A lower bound worked in full for HMgS with S–Mg–H at 90°, (3e, 3o)

The model geometry is linear, with these bond lengths in Å: Mg–S 2.33; Mg–H 1.69. From there the angle S–Mg–H is set to 90°. H is the Coulomb Hamiltonian of 3 electrons in the 3 natural orbitals of a ²A′ CASSCF/cc-pVDZ solution, with 13 inner orbitals (11 a′, 2 a″) kept full.

Orbitals (Cs labels; outer means beyond the valence shells):
1 (a″): S 3pπ
2 (a′): S 3p
3 (a″): partly outer S p

With E_pq = Σ_σ a†_pσ a_qσ, and leaving out the constant energy of the nuclei and inner orbitals, H = Σ h_pq E_pq + ½ Σ (pq|rs)(E_pq E_rs − δ_qr E_ps). The integrals below, rounded to whole millihartrees (mEh), define this finite model, whose lower bounds say nothing about the continuum. Those not related to them by permutation symmetry are zero.
h₁₁ = −1151, h₂₂ = −1158, h₃₃ = −522, h₁₃ = −174
(11|11) = 435, (22|22) = 456, (33|33) = 347, (11|22) = 397, (11|33) = 370, (22|33) = 346
(12|12) = 24, (13|13) = 74, (23|23) = 10
(11|13) = 91, (12|23) = 8, (13|22) = 86, (13|33) = 70

Enclose its lowest doublet energy E by a trial state and a certificate short enough to check.

Energy bounds are rounded outwards (lower ones down, upper ones up), and floors on eigenvalues and the certificate's constant are rounded down. Gaps come from the printed energies.

The determinant Φ with occupations |210⟩ has E₀ = 2h₁₁ + h₂₂ + (11|11) + 2(11|22) − (12|12) = −2255. These orthogonal functions have its spin:
E₃₁²Φ/2, with coupling to Φ (13|13) = 74, lies −2h₁₁ + 2h₃₃ − (11|11) + (33|33) − 2(11|22) + 2(22|33) + (12|12) − (23|23) = 1082 above it
E₃₂E₂₁Φ, with squared norm 2 and coupling to Φ h₁₃ + (11|13) + (12|23) + (13|22) = 11
On Φ and these, H − E₀ has the lower triangle [0; 74, 1082; 11, −34, 996]. The coefficients 1, −0.07, −0.01 give E ≤ −2255 − 5.2262/1.0051 ≤ −2260.19. Full CI, which is numerically exact, gives E ≤ −2260.263, so the correlation energy E₀ − E is 5.263 mEh.

On 3 electrons, H is a sum over pairs of K = (h + h′)/2 + v, where h and h′ act on the pair's two electrons and v is their repulsion. A doublet has on average 1.5 singlet and 1.5 triplet pairs. Each costs at least K's lowest eigenvalue for its spin (the D condition). The normalized pair 11 has 2×(−1151)/2 + 435 = −716.0, and 12 has (−1151 − 1158)/2 + 397 ± 24. Here are K's blocks, as rounded lower triangles, each with a floor on its eigenvalues that was proved by exact elimination.
Singlet 11, 13, 22, 33: [−716.0; 5.7, −392.5; 24.0, 11.3, −702.0; 74.0, −24.0, 10.0, −175.0] ≥ −739.6
Singlet 12, 23: [−733.5; 7.0, −484.0] ≥ −733.7
Triplet 12, 23: [−781.5; 9.0, −504.0] ≥ −781.8
Triplet 13: −540.5
So E ≥ −1.5×739.6 − 1.5×781.8 = −2282.1, a gap of 415% of the correlation energy.

Holes give the Q condition. The full shell has the Fock elements F₁₁ = −1151 + 435 + 2×397 − 24 + 2×370 − 74 = 720, F₂₂ = −1158 + 456 + 2×397 − 24 + 2×346 − 10 = 750, F₃₃ = −522 + 347 + 2×370 − 74 + 2×346 − 10 = 1173 and F₁₃ = 151, and the energy tr(h + F) = −188. Its 3 holes have −F for h and the same repulsion, and form 1.5 singlet and 1.5 triplet pairs.
Singlet 11, 13, 22, 33: [−285.0; 21.9, −502.5; 24.0, 11.3, −294.0; 74.0, −7.8, 10.0, −826.0] ≥ −836.4
Singlet 12, 23: [−314.0; 18.5, −605.5] ≥ −606.7
Triplet 12, 23: [−362.0; −2.5, −625.5] ≥ −625.6
Triplet 13: −650.5
So E ≥ −188 − 1.5×836.4 − 1.5×650.5 ≥ −2418.4, a gap of 3005%.

Subtracting squares first does better. Let γ_pq = ⟨E_pq⟩ and Γ_pq,rs = Σ_στ ⟨a†_pσ a†_qτ a_sτ a_rσ⟩ = Γ_qp,sr = Γ_rs,pq in a real state, so that ⟨H⟩ = Σ h_pq γ_pq + ½ Σ (pr|qs) Γ_pq,rs. ‖B‖² is ⟨B†B⟩ summed over any spin components, P†_pq = a†_p↑a†_q↓ + a†_q↑a†_p↓ (one term if p = q), and σ_pq = a†_p σ a_q with Pauli's matrices.
s₁ = ‖P†₂₂ + 0.32P†₁₁ + 0.02P†₃₃‖² = 1.1028 − 0.1024γ₁₁ − γ₂₂ − 0.0004γ₃₃ + 0.0512Γ₁₁,₁₁ + 0.5Γ₂₂,₂₂ + 0.0002Γ₃₃,₃₃ + 0.32Γ₁₁,₂₂ + 0.0064Γ₁₁,₃₃ + 0.02Γ₂₂,₃₃
s₂ = ‖P†₁₂‖² = 2 − γ₁₁ − γ₂₂ + Γ₁₂,₁₂ + Γ₁₂,₂₁
s₃ = ‖σ₁₃ − 0.07σ₃₁ − 0.02σ₂₂‖² = 0.0147γ₁₁ + 0.0012γ₂₂ + 3γ₃₃ − 2.0098Γ₁₃,₁₃ − 1.0049Γ₁₃,₃₁ − 0.0012Γ₂₂,₂₂ + 0.42Γ₁₁,₃₃ + 0.0744Γ₁₂,₂₃ + 0.0372Γ₁₂,₃₂
s₄ = ‖P†₁₁ + 0.66P†₁₃ + 0.07P†₃₃‖² = 1.8761 − 1.4356γ₁₁ − 0.4405γ₃₃ − 1.4124γ₁₃ + 0.5Γ₁₁,₁₁ + 0.4356Γ₁₃,₁₃ + 0.4356Γ₁₃,₃₁ + 0.00245Γ₃₃,₃₃ + 1.32Γ₁₁,₁₃ + 0.07Γ₁₁,₃₃ + 0.0924Γ₁₃,₃₃

In ⟨H⟩ − 72.5s₁ − 13.7s₂ − 164.2s₃ − 14.2s₄, these coefficients change:
constant: −1.1028×72.5 − 2×13.7 − 1.8761×14.2 ≥ −134
γ₁₁: −1151 + 0.1024×72.5 + 13.7 − 0.0147×164.2 + 1.4356×14.2 ≈ −1111.9
γ₂₂: −1158 + 72.5 + 13.7 − 0.0012×164.2 ≈ −1072
γ₃₃: −522 + 0.0004×72.5 − 3×164.2 + 0.4405×14.2 ≈ −1008.32
γ₁₃: −348 + 1.4124×14.2 ≈ −327.94
Γ₁₁,₁₁: 217.5 − 0.0512×72.5 − 0.5×14.2 ≈ 206.69
Γ₁₂,₁₂: 397 − 13.7 = 383.3
Γ₁₂,₂₁: 24 − 13.7 = 10.3
Γ₁₃,₁₃: 370 + 2.0098×164.2 − 0.4356×14.2 ≈ 693.82
Γ₁₃,₃₁: 74 + 1.0049×164.2 − 0.4356×14.2 ≈ 232.82
Γ₂₂,₂₂: 228 − 0.5×72.5 + 0.0012×164.2 ≈ 191.95
Γ₃₃,₃₃: 173.5 − 0.0002×72.5 − 0.00245×14.2 ≈ 173.45
Γ₁₁,₁₃: 182 − 1.32×14.2 ≈ 163.26
Γ₁₁,₂₂: 24 − 0.32×72.5 = 0.8
Γ₁₁,₃₃: 74 − 0.0064×72.5 − 0.42×164.2 − 0.07×14.2 ≈ 3.58
Γ₁₂,₂₃: 16 − 0.0744×164.2 ≈ 3.78
Γ₁₂,₃₂: 172 − 0.0372×164.2 ≈ 165.89
Γ₁₃,₃₃: 140 − 0.0924×14.2 ≈ 138.69
Γ₂₂,₃₃: 10 − 0.02×72.5 = 8.55
Sharing each, unrounded, among its equal moments gives new integrals, and a new K.
Singlet 11, 13, 22, 33: [−698.53; −0.51, −133.47; 0.80, 11.31, −688.10; 3.58, −17.88, 8.55, −661.41] ≥ −698.88
Singlet 12, 23: [−698.35; 2.85, −684.16] ≥ −698.91
Triplet 12, 23: [−718.95; 0.93, −704.16] ≥ −719.01
Triplet 13: at least −599.11
So E ≥ −134 − 1.5×698.91 − 1.5×719.01 = −2260.88, a gap of 12%, and with the short trial state −2260.88 ≤ E ≤ −2260.19.

What each square buys, with the weights optimized afresh each time:
square | E ≥ with those up to it | E ≥ with all but it
s₁ | −2278.0 | −2277.7
s₂ | −2266.0 | −2271.9
s₃ | −2262.4 | −2265.3
s₄ | −2260.9 | −2262.4

A semidefinite program over all squares of aa, a†a† and a†a (DQG) certifies −2260.395 (a gap of 2.5%, in 0.03 s). Adding T1 and T2′, the sums of two squares of cubic operators whose three-electron terms cancel, gives −2260.264 (exact but for rounding).